14 bosons on Haldane's sphere at 2l = 12 with Coulomb repulsion

N = 14 bosons share the 13 orbitals of one Landau level on a sphere, a finite shell with l = 6. That is the value 2l = N − 2 of the Moore–Read ν = 1 state. With n_m the number of pairs of angular momentum 2l − m (m even), and Haldane's pseudopotentials V_m as coefficients,
H = 0.9542 n₀ + 0.3729 n₂ + 0.2844 n₄ + 0.2465 n₆ + 0.2267 n₈ + 0.2163 n₁₀ + 0.2123 n₁₂.
These are the rounded values for 1/r (in units of e²/εℓ) in the n = 0 Landau level, with r the chord in magnetic lengths ℓ and radius √6. There is no neutralizing background. Bound the ground-state energy E.

Bounds are rounded outwards (lower ones down, upper ones up), and the certificate's constant down. Gaps come from the printed numbers, and the shares of the excess are rounded to sum to 100%.

The 7 numbers n_m ≥ 0 sum to 91. Spread evenly over the pair states they give 43.06, the mean energy of all 9,657,700 states. The occupations 2004000060002 of the L_z orbitals give E ≤ 36.38. An unrestricted condensate (70 ms) gives E ≤ 37.63. The best vector in 194,668 occupation states (13 s) gives E ≤ 33.06. Gaps to the best upper bound are given as shares of the 10.00 gained below that mean.

Minimizing ⟨H⟩ over mean n_m, under conditions that every state obeys, bounds E from below. The rank-k density multipole has the square G_k = 14 + 2 Σ R_k(m) n_m ≥ 0, where the 6j symbol in R_k(m) = 13(−1)^m{6 6 12−m; 6 6 k} makes it a polynomial in x = (12 − m)(13 − m)/84 − 1: R₁ = x, R₂ = (84 x² + x − 28)/55.
With G₁ alone, the minimum 27.05 has n₂ = 252/19 and n₄ ≈ 77.74, where R₁ ≈ 0.310, −0.143 and G₁ = 0. Dually, with rounded multipliers, every V_m ≥ 0.3123 + 0.1956 R₁, and Σ R_k n_m ≥ −7, so E ≥ 91·0.3123 − 7·0.1956 ≥ 27.05.
With G₁ and G₂ alone, the minimum 29.01 has n₂ ≈ 52.05, n₄ ≈ 18.48 and n₁₂ ≈ 20.47, where R₂ ≈ −0.357, −0.481, 1.000 and G₁ = G₂ = 0. Dually, again with rounded multipliers, every V_m ≥ 0.3369 + 0.1804 R₁ + 0.0558 R₂, so E ≥ 91·0.3369 − 7·0.2362 ≥ 29.00.
With G₁, …, G₃ alone, the minimum 31.80 has n₀ ≈ 5.85, n₂ ≈ 44.74, n₆ = 357/19 and n₈ = 735/34, where R₃ ≈ 0.393, −0.429, 0.455, 0.062 and G₁ = G₂ = G₃ = 0.
With G₁, …, G₄ alone, the minimum 32.01 has n₀ ≈ 6.40, n₂ ≈ 42.78, n₆ ≈ 27.24, n₈ = 882/85 and n₁₂ = 4.2, where R₄ ≈ 0.208, −0.034, −0.267, −0.367, 1.000 and G₁ = G₂ = G₃ = G₄ = 0.
Each row gives the bound, and the multipole that its minimum violates most, both from unrounded n_m.
conditions | E ≥ | gap | worst multipole | time
G_k, k ≤ 1 | 27.05 | 60% | G₂ = −70 | <1 ms
G_k, k ≤ 2 | 29.01 | 41% | G₃ = −65 | <1 ms
G_k, k ≤ 3 | 31.80 | 13% | G₄ = −12 | <1 ms
G_k, k ≤ 4 | 32.01 | 11% | all ≥ 0 | <1 ms
Onsager's choice, subtracting the potential's own multipole expansion, gives 30.78 (gap 23%).

A rounded certificate for the full linear program subtracts
0.183 G₁ + 0.133 G₂ + 0.068 G₃ + 0.017 G₄
from H, leaving the constant −5.6140 and pair energies ≥ 0.4127. So E ≥ 91·0.4127 − 5.6140 ≥ 31.94. The best trial state's excess of 1.12 over that sits, by unrounded values, in G₃ (35%), G₄ (25%), n₄ (19%), G₂ (15%) and n₂ (4%), with the other 2% in smaller terms. The unrounded certificate, which isn't printed, proves the stronger 32.01.

In all, 32.01 ≤ E ≤ 33.06, with the lower bound from the unrounded certificate.

The mean n_m at each optimum, and the structure factor from all the unrounded n_m (uncertified):
m | x | spread evenly | linear program | best trial
0 | 0.86 | 25.00 | 6.40 | 8.87
2 | 0.31 | 21.00 | 42.78 | 33.16
4 | −0.14 | 17.00 | 0 | 14.75
6 | −0.50 | 13.00 | 27.24 | 17.40
8 | −0.76 | 9.00 | 10.38 | 9.90
10 | −0.93 | 5.00 | 0 | 5.51
12 | −1.00 | 1.00 | 4.20 | 1.40
G_k/14 for k = 1, …, 12, linear program: 0, 0, 0, 0, 2.51, 5.17, 1.70, 1.59, 0.76, 3.19, 1.92, 2.04.
Best trial: 0.00, 0.09, 0.41, 1.15, 2.24, 2.91, 2.27, 1.88, 1.93, 2.19, 2.06, 2.08.

Adding ⟨H⟩ ≤ 33.06 and extremizing each quantity proves that every ground state has 6.39 ≤ ⟨n₀⟩ ≤ 9.20, 27.37 ≤ ⟨n₂⟩ ≤ 43.78, 6.27 ≤ ⟨G₆⟩ ≤ 90.17 and G₁ ≤ 5.70. As L(L + 1) = 42 G₁, its angular momentum is L ≤ 14, out of a possible 84.